A trapped electron with 44 nuclei, in a field

An electron spin 1/2 has H = 3000 Sᶻ + Σ A S·I (model values, MHz) with 8 × ¹⁹F (I = 1/2, A = 40), 12 × ³⁵Cl (I = 3/2, A = 20), 12 × ²³Na (I = 3/2, A = 6) and 12 × ¹⁹F (I = 1/2, A = 2). Bound the lowest energy E at M = Sᶻ + Σ Iᶻ = −65/2, −1/2 and 27/2.

Bounds are rounded outwards (lower ones down, upper ones up), and the pieces' minima and the coefficients in Hψ/ψ are rounded down. Gains and percentages come from the printed bounds.

A star of bonds has no sign problem, so by Perron–Frobenius each group's total spin K is maximal in the lowest state, K = (4, 18, 18, 6). Give each a piece A S·K + βSᶻ − μm, with m = Sᶻ + Kᶻ. These sum to H − μM if Σβ = 3000 + 3μ, and then E ≥ μM + the sum of their minima. Their lower Breit–Rabi levels are −A/4 − μm − ½√(A²(K+½)² + 2Aβm + β²), or AK/2 ± β/2 − μm in the stretched states m = ±(K+½). With μ = 0, β = (1339, 1215, 367, 79) gives E ≥ −751.661 − 789.797 − 238.186 − 45.634 = −1825.278 at every M.

Barta's bound is E ≥ min Hψ/ψ for any ψ > 0, with the off-diagonal elements made negative. View a group as 2K qubits with n up, and take ψ = Π zⁿ. To the diagonal energy, flip-flops add −Σ|A|z(2K − n)/2 with the electron up, and −Σ|A|n/(2z) with it down.

M = −65/2. The basis state Sᶻ = −1/2, Kᶻ = (4, −12, −18, −6) gives E ≤ −(3000 + 40×4 − 20×12 − 6×18 − 2×6)/2 = −1400. With μ = −11.3 the minima are:
  A = 40, β = 687, at m = 7/2: −10 + 39.55 − ½√(180² + 192360 + 687²) ≥ −387.802
  A = 20, β = 2141.1, at m = −27/2: −5 − 152.55 − ½√(370² − 1156194 + 2141.1²) ≥ −1101.613
  A = 6, β = 136, at m = −37/2 (stretched): 54 − 68 − 209.05 ≥ −223.050
  A = 2, β = 2, at m = −13/2 (stretched): 6 − 1 − 73.45 ≥ −68.450
So E ≥ −387.802 − 1101.613 − 223.050 − 68.450 + 367.25 = −1413.665. With z = (8.48, 3.45, 0.303, 1), Hψ/ψ is at least:
  electron up, Σn = 13: −1463.524 + 189.6n₁ + 44.5n₂ + 3.909n₃ + 2n₄, least at (0, 0, 1, 12): −1435.615
  electron down, Σn = 14: −1180 − 22.359n₁ − 12.899n₂ − 12.901n₃ − 2n₄, least at (8, 0, 6, 0): −1436.278
So E ≥ −1436.278 by Barta. Diagonalizing 1144 states certifies [−1408.976, −1408.975], with ⟨Kᶻ⟩ ≈ (3.87, −11.89, −17.98, −6.00).

M = −1/2. The basis state Sᶻ = −1/2, Kᶻ = (4, 18, −16, −6) gives E ≤ −(3000 + 40×4 + 20×18 − 6×16 − 2×6)/2 = −1706. With μ = −3.47 the minima are:
  A = 40, β = 1200, at m = 7/2: −10 + 12.145 − ½√(180² + 336000 + 1200²) ≥ −670.239
  A = 20, β = 1066, at m = 35/2: −5 + 60.725 − ½√(370² + 746200 + 1066²) ≥ −654.813
  A = 6, β = 710, at m = −33/2: −1.5 − 57.255 − ½√(111² − 140580 + 710²) ≥ −365.285
  A = 2, β = 13.59, at m = −13/2 (stretched): 6 − 6.795 − 22.555 ≥ −23.350
So E ≥ −670.239 − 654.813 − 365.285 − 23.350 + 1.735 = −1711.952. With z = (5.85, 5.85, 4.78, 1), Hψ/ψ is at least:
  electron up, Σn = 45: −2390.24 + 137n₁ + 68.5n₂ + 17.34n₃ + 2n₄, least at (0, 0, 33, 12): −1794.02
  electron down, Σn = 46: −1180 − 23.419n₁ − 11.71n₂ − 3.628n₃ − 2n₄, least at (8, 36, 2, 0): −1796.168
So E ≥ −1796.168 by Barta. Diagonalizing 7773 states certifies [−1708.2568, −1708.2567], with ⟨Kᶻ⟩ ≈ (4.00, 17.99, −15.99, −6.00).

M = 27/2. The basis state Sᶻ = −1/2, Kᶻ = (4, 18, −2, −6) gives E ≤ −(3000 + 40×4 + 20×18 − 6×2 − 2×6)/2 = −1748. With μ = −3 the minima are:
  A = 40, β = 996, at m = 7/2: −10 + 10.5 − ½√(180² + 278880 + 996²) ≥ −570.310
  A = 20, β = 853, at m = 35/2: −5 + 52.5 − ½√(370² + 597100 + 853²) ≥ −556.986
  A = 6, β = 1127, at m = −1/2: −1.5 − 1.5 − ½√(111² − 6762 + 1127²) ≥ −567.732
  A = 2, β = 15, at m = −13/2 (stretched): 6 − 7.5 − 19.5 ≥ −21.000
So E ≥ −570.310 − 556.986 − 567.732 − 21.000 − 40.5 = −1756.528. With z = (6.93, 8.46, 30.5, 1), Hψ/ψ is at least:
  electron up, Σn = 59: −6280.4 + 158.6n₁ + 94.6n₂ + 94.5n₃ + 2n₄, least at (0, 11, 36, 12): −1813.8
  electron down, Σn = 60: −1180 − 22.887n₁ − 11.183n₂ − 3.099n₃ − 2n₄, least at (8, 36, 16, 0): −1815.268
So E ≥ −1815.268 by Barta. Diagonalizing 5499 states certifies [−1751.0390, −1751.0389], with ⟨Kᶻ⟩ ≈ (4.00, 17.97, −1.97, −6.00).

Each bound's distance from the upper end of E's enclosure, relative to that end's gain below the basis state. The last two bounds optimize a log ψ that is quadratic in the n's:
M | gain | pieces | Barta | quadratic, lower | quadratic, upper
−65/2 | 8.975 | 52% | 304% | −1411.50 (28%) | −1408.958 (0.19%)
−1/2 | 2.2567 | 164% | 3896% | −1712.96 (208%) | −1708.2547 (0.089%)
27/2 | 3.0389 | 181% | 2114% | −1756.46 (178%) | −1751.0318 (0.23%)